Low levels of the Deutsch potential in two dimensions, bounded by tangent power laws

In the continuum in two dimensions, H = −½∇² + V(r) in atomic units, with V(r) = −(1 − e^(−0.1r))/r. A level (n,ℓ) has n radial nodes and angular momentum ℓ. Bound (0,0), (0,1), (1,0), (1,1), (0,3), (2,0), (1,2), (0,4) and (3,0), with errors relative to each level's binding energy.

Bounds are rounded outwards (lower ones down, upper ones up). Errors and gaps come from the printed numbers.

Here V′ = 1/r² − 0.1(10 + r)e^(−0.1r)/r² is positive, and V″ = 0.01(200 + 20r + r²)e^(−0.1r)/r³ − 2/r³. If V is a convex function of h(r), each tangent c + a h lies below V and bounds every level from below, by min–max. Concavity gives upper bounds. Any contact radius t is valid. The tables round the best t, and give the tangent's a and c, the level in the potential a h, and the bound that results. Errors are measured from the middle of the node count's intervals, in the last table.

For h = −1/r, rV″ + 2V′ = 0.01e^(−0.1r) is positive, so V is convex in h. Then a = 1 + (−1 − 0.1t)e^(−0.1t) and c = −0.1e^(−0.1t). The Coulomb levels give E ≥ c − 0.5a²/N², with N = n + ℓ + 0.5. This is best where t³V′ = t + (−t − 0.1t²)e^(−0.1t) equals N².
level | N | t | a | c | level of a h | lower | error
(0,0) | 0.5 | 4 | 0.06155 | −0.06703 | −0.00758 | −0.0747 | 14%
(0,1) | 1.5 | 9.4 | 0.24218 | −0.03906 | −0.01303 | −0.0521 | 9.4%
(1,0) | 1.5 | 9.4 | 0.24218 | −0.03906 | −0.01303 | −0.0521 | 35%
(1,1) | 2.5 | 14.6 | 0.4287 | −0.02322 | −0.01470 | −0.0380 | 26%
(0,3) | 3.5 | 20 | 0.5940 | −0.01353 | −0.01440 | −0.0280 | 6.1%
(2,0) | 2.5 | 14.6 | 0.4287 | −0.02322 | −0.01470 | −0.0380 | 52%
(1,2) | 3.5 | 20 | 0.5940 | −0.01353 | −0.01440 | −0.0280 | 21%
(0,4) | 4.5 | 27 | 0.75134 | −0.006721 | −0.013939 | −0.02066 | 4.4%
(3,0) | 3.5 | 20 | 0.5940 | −0.01353 | −0.01440 | −0.0280 | 63%

For h = r², rV″ − V′ = (3/r² + 0.3/r + 0.01)e^(−0.1r) − 3/r² is negative, so V is concave in h. Then a = 0.5/t³ − 0.05(10 + t)e^(−0.1t)/t³ and c = (1.5/t + 0.05)e^(−0.1t) − 1.5/t. The oscillator gives E ≤ c + M√(0.5a), with M = 4n + 2ℓ + 2. This is best where t³V′ = t + (−t − 0.1t²)e^(−0.1t) equals 0.25M².
level | M | t | a | c | level of a h | upper | error
(0,0) | 2 | 6.8 | 0.0002367 | −0.08350 | 0.02176 | −0.0617 | 6.0%
(0,1) | 4 | 11.9 | 0.00009903 | −0.07249 | 0.02815 | −0.0443 | 7.0%
(1,0) | 6 | 17.4 | 0.00004927 | −0.06230 | 0.02978 | −0.0325 | 16%
(1,1) | 8 | 24 | 0.00002501 | −0.05229 | 0.02829 | −0.0240 | 20%
(0,3) | 8 | 24 | 0.00002501 | −0.05229 | 0.02829 | −0.0240 | 9.0%
(2,0) | 10 | 31 | 0.000013684 | −0.04395 | 0.02616 | −0.0177 | 29%
(1,2) | 10 | 31 | 0.000013684 | −0.04395 | 0.02616 | −0.0177 | 24%
(0,4) | 10 | 31 | 0.000013684 | −0.04395 | 0.02616 | −0.0177 | 11%
(3,0) | 14 | 51 | 3.629×10⁻⁶ | −0.02893 | 0.01886 | −0.0100 | 42%

For h = r, V″ = 0.01(200 + 20r + r²)e^(−0.1r)/r³ − 2/r³ is negative, so V is concave in h. Then a = 1/t² − 0.1(10 + t)e^(−0.1t)/t² and c = (2/t + 0.1)e^(−0.1t) − 2/t. By scaling, E ≤ c + 0.5ε(2a)^(2/3), where ε is a node-count bound for −∇² + r.
level | ε | t | a | c | level of a h | upper | error
(0,0) | 1.7373 | 6.1 | 0.003365 | −0.09539 | 0.03096 | −0.0644 | 1.9%
(0,1) | 2.8721 | 11.3 | 0.002443 | −0.08751 | 0.04135 | −0.0461 | 3.2%
(1,0) | 3.6703 | 15.7 | 0.001888 | −0.08008 | 0.04450 | −0.0355 | 8.2%
(1,1) | 4.4931 | 21 | 0.0014068 | −0.07133 | 0.04477 | −0.0265 | 12%
(0,3) | 4.6582 | 23 | 0.001265 | −0.06821 | 0.04324 | −0.0249 | 5.6%
(2,0) | 5.1698 | 27 | 0.0010306 | −0.06238 | 0.04187 | −0.0205 | 18%
(1,2) | 5.263 | 28 | 0.0009808 | −0.06100 | 0.04124 | −0.0197 | 15%
(0,4) | 5.4291 | 30 | 0.0008898 | −0.05837 | 0.03986 | −0.0185 | 6.5%
(3,0) | 6.4741 | 43 | 0.0005019 | −0.04452 | 0.03245 | −0.0120 | 30%

A validated node count gives the true levels. They are shown with the gap between the best bounds above, the uncertified mean radius, and the local power 1 + rV″/V′ there:
level | E between | envelope gap | ⟨r⟩ | power
(0,0) | −0.06565 and −0.06564 | 16% | 6.38 | 0.60
(0,1) | −0.04762 and −0.04761 | 13% | 11.7 | 0.30
(1,0) | −0.03867 and −0.03866 | 43% | 16.5 | 0.06
(1,1) | −0.03005 and −0.03004 | 38% | 22.3 | −0.18
(0,3) | −0.02639 and −0.02638 | 12% | 23.2 | −0.21
(2,0) | −0.02505 and −0.02504 | 70% | 28.1 | −0.38
(1,2) | −0.02324 and −0.02323 | 36% | 29.0 | −0.41
(0,4) | −0.019793 and −0.019792 | 11% | 30.3 | −0.45
(3,0) | −0.01719 and −0.01718 | 93% | 42.2 | −0.72

Of the eight steps between these levels in order of energy, the envelopes prove (0,0) < (0,1).